A quantum Hall bilayer at total filling 2/5 of graphene's N = 3 Landau level, with bare Coulomb repulsion

Spin-polarized electrons, half in each of two infinite planes, are confined to graphene's N = 3 Landau level, at total filling ν = 2/5, with no tunnelling. Lengths are in magnetic lengths ℓ, and energies in e²/ℓ. The pair potential is v(r) = 1/r, with transform v̂(k) = 2π/k. The level's form factor is F = 1 − (5/4)x + (1/4)x² − (1/96)x³, with x = k². Between the layers it is v_o = v(√(r² + d²)), for separations d = 0.3, 0.6 and 2. We bound ε, the least interaction energy per particle less the uniform mean field, in this projected model.

Bounds are rounded outwards: lower ones and their terms down, and upper ones (the trial states' energies) up. Gaps and percentages come from the printed numbers.

A particle has on average aₘ ≥ 0 partners of relative angular momentum m in its own layer, and bₘ ≥ 0 in the other. The guiding centres Rⱼ have three nonnegative structure factors s = ⟨|Σⱼσⱼ exp(ik·Rⱼ)|²⟩/N, averaged over angles. In s₊, σ = 1 and the mean density's peak is removed; in s₋, σ = ±1 by layer; and in sₓ, σ flips the layer. With [f] = ∫s f exp(−x/2) dx, x = k² and Laguerre's Lₘ(x),

aₘ = 2/5 − 2(−1)ᵐ + ([Lₘ]₊ + [Lₘ]₋)/2, bₘ = 2/5 + ([Lₘ]₊ − [Lₘ]₋)/2, [Lₘ]ₓ = (−1)ᵐ(2 − bₘ).

The last relation holds because swapping a pair's labels is, by the statistics, swapping its positions. Likewise aₘ = 0 for even m. With U_± = F²(v̂ ± v̂_o)/(8π), ε = ε₀ + ([U₊]₊ + [U₋]₋)/2, where ε₀ = −½∫(U₊ + U₋) exp(−x/2) dx = −0.31517, rounded down. Since s ≥ 0, any W ≤ U has [W] ≤ [U], and any Y ≥ 0 has [Y] ≥ 0. A certificate is a W whose moment the constraints bound from below. Interval arithmetic proves each inequality for all x > 0.

d = 0.3.
W₊ = 0.0294L₀ − 0.00005L₁ + 0.01465L₂ + 0.00355L₃ + 0.0156L₄ + 0.0165L₅ + 0.00875L₆ + 0.0012L₇ = 0.0896 − 0.2457x + 0.44035x²/2 − 0.44795x³/6 + 0.27135x⁴/24 − 0.0942x⁵/120 + 0.01715x⁶/720 − 0.0012x⁷/5040 ≤ U₊
W₋ = 0.0162L₀ + 0.00005L₁ + 0.00775L₂ + 0.00355L₃ + 0.0091L₄ + 0.0086L₅ + 0.00445L₆ + 0.0005L₇ = 0.0502 − 0.1358x + 0.23625x²/2 − 0.23245x³/6 + 0.13635x⁴/24 − 0.0458x⁵/120 + 0.00795x⁶/720 − 0.0005x⁷/5040 ≤ U₋
Y = 0.0001L₀ − 0.0001L₁ + 0.0001L₂ = 0.0001 − 0.0001x + 0.0001x²/2 ≥ 0

x | 0.5 | 1 | 1.3 | 1.6 | 4.5 | 6.1 | 7 | 10
U₊ | 0.1217 | 0.00005 | 0.0191 | 0.0540 | 0.0472 | 0.0147 | 0.1179 | 1.043
W₊ | 0.0131 | −0.00004 | 0.0078 | 0.0206 | 0.0159 | 0.0143 | 0.1095 | 0.9928
U₋ | 0.0129 | 7×10⁻⁶ | 0.0032 | 0.0101 | 0.0145 | 0.0052 | 0.0445 | 0.4605
W₋ | 0.0073 | −0.0009 | 0.0030 | 0.0100 | 0.0142 | 0.0039 | 0.0427 | 0.4585
Y | 0.0001 | 0.0001 | 0.0001 | 0.0001 | 0.0007 | 0.0014 | 0.0019 | 0.0041

So [W₊]₊ + [W₋]₋ − [Y]ₓ = 0.1434 − 0.1792ν + 0.0133b₀ + 0.007b₂ + 0.0071a₃ + 0.0065b₄ + 0.0251a₅ + 0.0079b₅ + 0.0043b₆ + 0.0017a₇ + 0.0007b₇, and ε ≥ −0.31517 + 0.03586 = −0.27931.

d = 0.6.
W₊ = 0.03055L₀ − 0.00005L₁ + 0.01375L₂ + 0.0062L₃ + 0.0161L₄ + 0.01585L₅ + 0.00825L₆ + 0.00125L₇ = 0.0919 − 0.24795x + 0.43745x²/2 − 0.43785x³/6 + 0.26285x⁴/24 − 0.0916x⁵/120 + 0.017x⁶/720 − 0.00125x⁷/5040 ≤ U₊
W₋ = 0.02545L₀ + 0.00005L₁ + 0.01115L₂ + 0.0063L₃ + 0.014L₄ + 0.01335L₅ + 0.00705L₆ + 0.00125L₇ = 0.0786 − 0.21505x + 0.37955x²/2 − 0.38055x³/6 + 0.23025x⁴/24 − 0.0819x⁵/120 + 0.0158x⁶/720 − 0.00125x⁷/5040 ≤ U₋
Y = 0.0002L₀ − 0.0001L₁ + 0.0001L₂ − 0.0001L₃ + 0.0001L₄ − 0.0001L₇ = 0.0001 + 0.0005x − 0.0017x²/2 + 0.0032x³/6 − 0.0034x⁴/24 + 0.0021x⁵/120 − 0.0007x⁶/720 + 0.0001x⁷/5040 ≥ 0

x | 0.5 | 1 | 1.4 | 1.5 | 2 | 4.2 | 5.7 | 6.7
U₊ | 0.1113 | 0.00004 | 0.0262 | 0.0365 | 0.0859 | 0.0590 | 0.0006 | 0.0597
W₊ | 0.0141 | −0.0001 | 0.0114 | 0.0157 | 0.0394 | 0.0365 | −0.0001 | 0.0502
U₋ | 0.0233 | 0.00001 | 0.0089 | 0.0128 | 0.0344 | 0.0323 | 0.0004 | 0.0389
W₋ | 0.0112 | −0.0012 | 0.0088 | 0.0126 | 0.0332 | 0.0320 | −0.0025 | 0.0335
Y | 0.0002 | 0.0002 | 0.0001 | 0.0001 | 0.0002 | 0.0006 | 0.0004 | 0.0006

So [W₊]₊ + [W₋]₋ − [Y]ₓ = 0.1628 − 0.1838ν + 0.0053b₀ + 0.0027b₂ + 0.0125a₃ + 0.0022b₄ + 0.0292a₅ + 0.0025b₅ + 0.0012b₆ + 0.0025a₇ + 0.0001b₇, and ε ≥ −0.31517 + 0.04464 = −0.27053.

d = 2.
W₊ = 0.036L₀ − 0.00005L₁ + 0.01375L₂ + 0.00975L₃ + 0.01905L₄ + 0.0181L₅ + 0.00975L₆ + 0.0021L₇ = 0.10845 − 0.2966x + 0.52865x²/2 − 0.53545x³/6 + 0.3293x⁴/24 − 0.1207x⁵/120 + 0.02445x⁶/720 − 0.0021x⁷/5040 ≤ U₊
W₋ = 0.0357L₀ + 0.00005L₁ + 0.01365L₂ + 0.00975L₃ + 0.01915L₄ + 0.0181L₅ + 0.00975L₆ + 0.0022L₇ = 0.10835 − 0.2976x + (17/32)x²/2 − 0.53935x³/6 + 0.3329x⁴/24 − 0.1228x⁵/120 + 0.02515x⁶/720 − 0.0022x⁷/5040 ≤ U₋
Y = 0.0002L₀ − 0.0001L₁ + 0.0001L₂ + 0.0001L₄ − 0.0001L₇ = 0.0002 + 0.0002x − 0.0014x²/2 + 0.0031x³/6 − 0.0034x⁴/24 + 0.0021x⁵/120 − 0.0007x⁶/720 + 0.0001x⁷/5040 ≥ 0

x | 0.5 | 1.1 | 1.6 | 4.3 | 4.5 | 7.2 | 10.1 | 10.2
U₊ | 0.08362 | 0.00200 | 0.03460 | 0.04130 | 0.03130 | 0.1076 | 0.7795 | 0.8058
W₊ | 0.01590 | 0.00177 | 0.02496 | 0.04066 | 0.03095 | 0.09032 | 0.7765 | 0.8025
U₋ | 0.05092 | 0.00156 | 0.02949 | 0.04001 | 0.03042 | 0.1066 | 0.7768 | 0.8031
W₋ | 0.01556 | 0.00147 | 0.02474 | 0.03978 | 0.02999 | 0.08784 | 0.7701 | 0.7962
Y | 0.00018 | 0.00008 | 0.00008 | 0.00088 | 0.00087 | 0.00055 | 0.00891 | 0.00943

So [W₊]₊ + [W₋]₋ − [Y]ₓ = 0.1924 − 0.2169ν + 0.0005b₀ + 0.0002b₂ + 0.0195a₃ + 0.0362a₅ + 0.0043a₇, and ε ≥ −0.31517 + 0.05282 = −0.26235.

Upper bounds come from Hartree–Fock states. In a coherent one every electron is in the layers' even superposition, and in a staggered one each layer has its own shifted copy of the pattern.

State | d = 0.3 | d = 0.6 | d = 2
coherent uniform occupation | −0.1146 | −0.1075 | −0.0920
coherent stripes | −0.2391 (period 6.6) | −0.2272 (period 6.6) | −0.1962 (period 6.7)
coherent triangular Wigner crystal | −0.2140 | −0.2063 | −0.1810
coherent triangular crystal of 2-particle bubbles | −0.2301 | −0.2199 | −0.1912
coherent triangular crystal of 3-particle bubbles | −0.2434 | −0.2314 | −0.1998
coherent triangular crystal of 4-particle bubbles | −0.2381 | −0.2265 | −0.1964
coherent triangular crystal of 5-particle bubbles | −0.2237 | −0.2132 | −0.1865
staggered stripes | −0.2311 (period 12.7) | −0.2129 (period 11.6) | −0.2136 (period 6.5)
staggered triangular Wigner crystal | −0.2266 | −0.2256 | −0.2235
staggered square Wigner crystal | −0.2196 | −0.2207 | −0.2222
staggered square crystal of 2-particle bubbles | −0.2399 | −0.2373 | −0.2307

Optimized lower bounds follow, first from the pair constraints up to a given m, and last with one group of them left out.

Constraints | d = 0.3 | d = 0.6 | d = 2 | Time
s ≥ 0 alone | −0.3152 | −0.3152 | −0.3152 | –
m ≤ 1 | −0.3152 | −0.3152 | −0.3152 | 0.2 s
m ≤ 3 | −0.3152 | −0.3152 | −0.3152 | 0.2 s
m ≤ 5 | −0.3007 | −0.2980 | −0.2971 | 0.2 s
m ≤ 7 | −0.2786 | −0.2691 | −0.2613 | 0.3 s
m ≤ 11 | −0.2783 | −0.2687 | −0.2588 | 0.5 s
m ≤ 15 | −0.2779 | −0.2684 | −0.2586 | 0.4 s
m ≤ 19 | −0.2779 | −0.2683 | −0.2585 | 0.8 s
m ≤ 19 without the statistics' zeros | −0.2782 | −0.2684 | −0.2587 | –
m ≤ 18 without aₘ ≥ 0 | −0.3137 | −0.3136 | −0.3135 | –
m ≤ 19 without bₘ ≥ 0 | −0.2850 | −0.2714 | −0.2589 | –
m ≤ 19 without sₓ ≥ 0 | −0.2779 | −0.2683 | −0.2585 | –

With gaps relative to the best trial energy:
At d = 0.3, −0.2779 ≤ ε ≤ −0.2434 (14%).
At d = 0.6, −0.2683 ≤ ε ≤ −0.2373 (13%).
At d = 2, −0.2585 ≤ ε ≤ −0.2307 (12%).

The first amplitudes at the relaxations' optima are uncertified, and 0 means under 0.0005.

m | 0 | 1 | 2 | 3 | 4 | 5 | 6 | 7
pseudopotential Vₘ in a layer | 0.470 | 0.349 | 0.345 | 0.310 | 0.306 | 0.282 | 0.247 | 0.214
d = 0.3, Vₘ across | 0.426 | 0.340 | 0.323 | 0.298 | 0.284 | 0.262 | 0.236 | 0.212
d = 0.3, aₘ | 0 | 0.38 | 0 | 0 | 0 | 0 | 0 | 0
d = 0.3, bₘ | 0 | 1.49 | 0 | 0.54 | 0 | 0 | 0 | 0
d = 0.6, Vₘ across | 0.390 | 0.326 | 0.305 | 0.283 | 0.267 | 0.247 | 0.226 | 0.207
d = 0.6, aₘ | 0 | 0.27 | 0 | 0 | 0 | 0 | 0 | 0
d = 0.6, bₘ | 0 | 1.54 | 0 | 0.61 | 0 | 0 | 0 | 0.29
d = 2, Vₘ across | 0.277 | 0.255 | 0.238 | 0.224 | 0.211 | 0.200 | 0.189 | 0.179
d = 2, aₘ | 0 | 0.41 | 0 | 0 | 0 | 0 | 0 | 0
d = 2, bₘ | 0 | 1.47 | 0 | 0 | 0 | 0 | 1.71 | 1.13